Ground state of 30 particles with the inverse-cube repulsion 1/r³ in a hard-walled disc

30 identical classical particles are confined to the disc ρ ≤ 1 in 2 dimensions. Each of the 435 pairs adds v = 1/r³, with r the straight-line distance. Enclose the lowest energy E₀ over all configurations.

Bounds, including the cost of any other n, are rounded outwards (lower ones down, upper ones up). Gaps come from the printed bounds.

The tangent in r² at r = 1.44 gives v ≥ 0.83724 − 0.24226r² (rounded outwards). All points lie in a ball of squared radius 1, so Σ_pairs r² ≤ 900, and E₀ ≥ 146. A regular 30-gon at ρ = 1 has the distances 0.209, 0.416, 0.618, 0.813, 1, 1.176, 1.338, 1.486, 1.618, 1.732, 1.827, 1.902, 1.956, 1.989, 2. Unrounded, they give v = 109.45, 13.908, 4.2361, 1.8577, 1.0000, 0.61554, 0.41723, 0.30457, 0.23607, 0.19245, 0.16395, 0.14531, 0.13357, 0.12708, 0.12500, so E₀ ≤ 3986.

The best of 600 numerical descents (3 mirror lines), with its particles grouped by ρ, and with distances and energies from the unrounded positions:
particles | ρ | azimuths φ (°) | nearest r | Σv within
3 | 0.236 | 50 170 290 | 0.407 | 44.14
9 | 0.58 to 0.62 | 30 70 110 150 190 230 270 310 350 | 0.405 | 158.50
18 | 1 | 0 20 40 60 80 100 120 140 160 180 200 220 240 260 280 300 320 340 | 0.344 | 527.37
Pairs between rows add 170.65 (1 with 2), 61.37 (1 with 3), 442.81 (2 with 3). The total, verified and rounded up, gives E₀ ≤ 1404.9.

Let K(x, x′) = Σ_m K_m(ρ, ρ′) cos m(φ − φ′). If each K_m is a positive semidefinite form in a few functions of ρ, then Σ_ij K, with i = j included, is a sum of squares. Subtracting it and sharing the one-body terms among the pairs gives E₀ ≥ 435 min [v − 2K(x, x′) + W(x) + W(x′)] with W = −K(x, x)/29. With functions adapted to the trial configuration above, a semidefinite program picks K at sampled positions, and the minimum is then bounded rigorously on small cells that cover all positions. Its dual, the relaxed optimum, is a pair distribution that no configuration need have. The table gives its (uncertified) particle count and mean ρ in zones cut midway between the rows above. Gaps are relative to 30a|v′(a)| = 2192, with a = 0.345 the median nearest distance.
functions for m = 0, 1, … | relaxed optimum | lower bound | gap | seconds
4 2 2 1 1 1 | 2.13 at 0.36, 2.76 at 0.44, 25.11 at 1 | 737 | 30% | 7.5
5 3 3 2 2 2 1 1 | 1.23 at 0.21, 5.9 at 0.5, 22.87 at 1 | 1036 | 17% | 7.5
6 5 4 4 3 3 3 2 2 2 1 1 1 | 2.98 at 0.24, 8.4 at 0.6, 18.62 at 1 | 1360.9 | 2.0% | 6.8
9 7 6 6 6 5 5 4 4 3 3 3 2 2 2 1 1 1 1 | 3.09 at 0.24, 9.2 at 0.61, 17.71 at 1 | 1400.3 | 0.21% | 15
11 9 9 8 8 8 7 7 6 6 5 5 4 4 4 3 3 3 2 2 2 1 1 1 1 1 | 3.05 at 0.24, 9.14 at 0.61, 17.81 at 1 | 1401.8 | 0.14% | 37

A harmonic costs nothing on a thin ring where its own sum vanishes. On the trial's largest row, the unrounded angles give Σ_ij cos m(φ − φ′) = 0, 0, 0.005, 0, 0, 0.003, 0, 0, 0.06, 0, 0, 0.01, 0, 0 for m = 1 to 14. Most of the best kernel's gap of 3.1 is lost in passing from sampled positions to whole cells.

The number n of particles with ρ < 0.8125 is 12 in the trial and 12.19 in the best kernel's relaxed optimum. Once n is fixed, pairs with two, one or no particles there can have separate minima. For n = 12 a new kernel gives 66 × 2.631 + 216 × 3.2891 + 153 × 3.3898 ≥ 1402.7. One more kernel is made for n = 0 to 11 together and one for n = 13 to 30 together (111 s in all), and each n takes the best bound from any kernel, the earlier ones included:
n | E, at least
0 to 9 | 1486.7
10 | 1456.2
11 | 1424.3
12 | 1402.7
13 | 1407.9
14 | 1421.7
15 to 30 | 1435.2
Every ground state thus has n = 12, and any other n costs at least 3 more. In all, 1402.7 ≤ E₀ ≤ 1404.9, a gap of 0.10% against the tangent's 57%.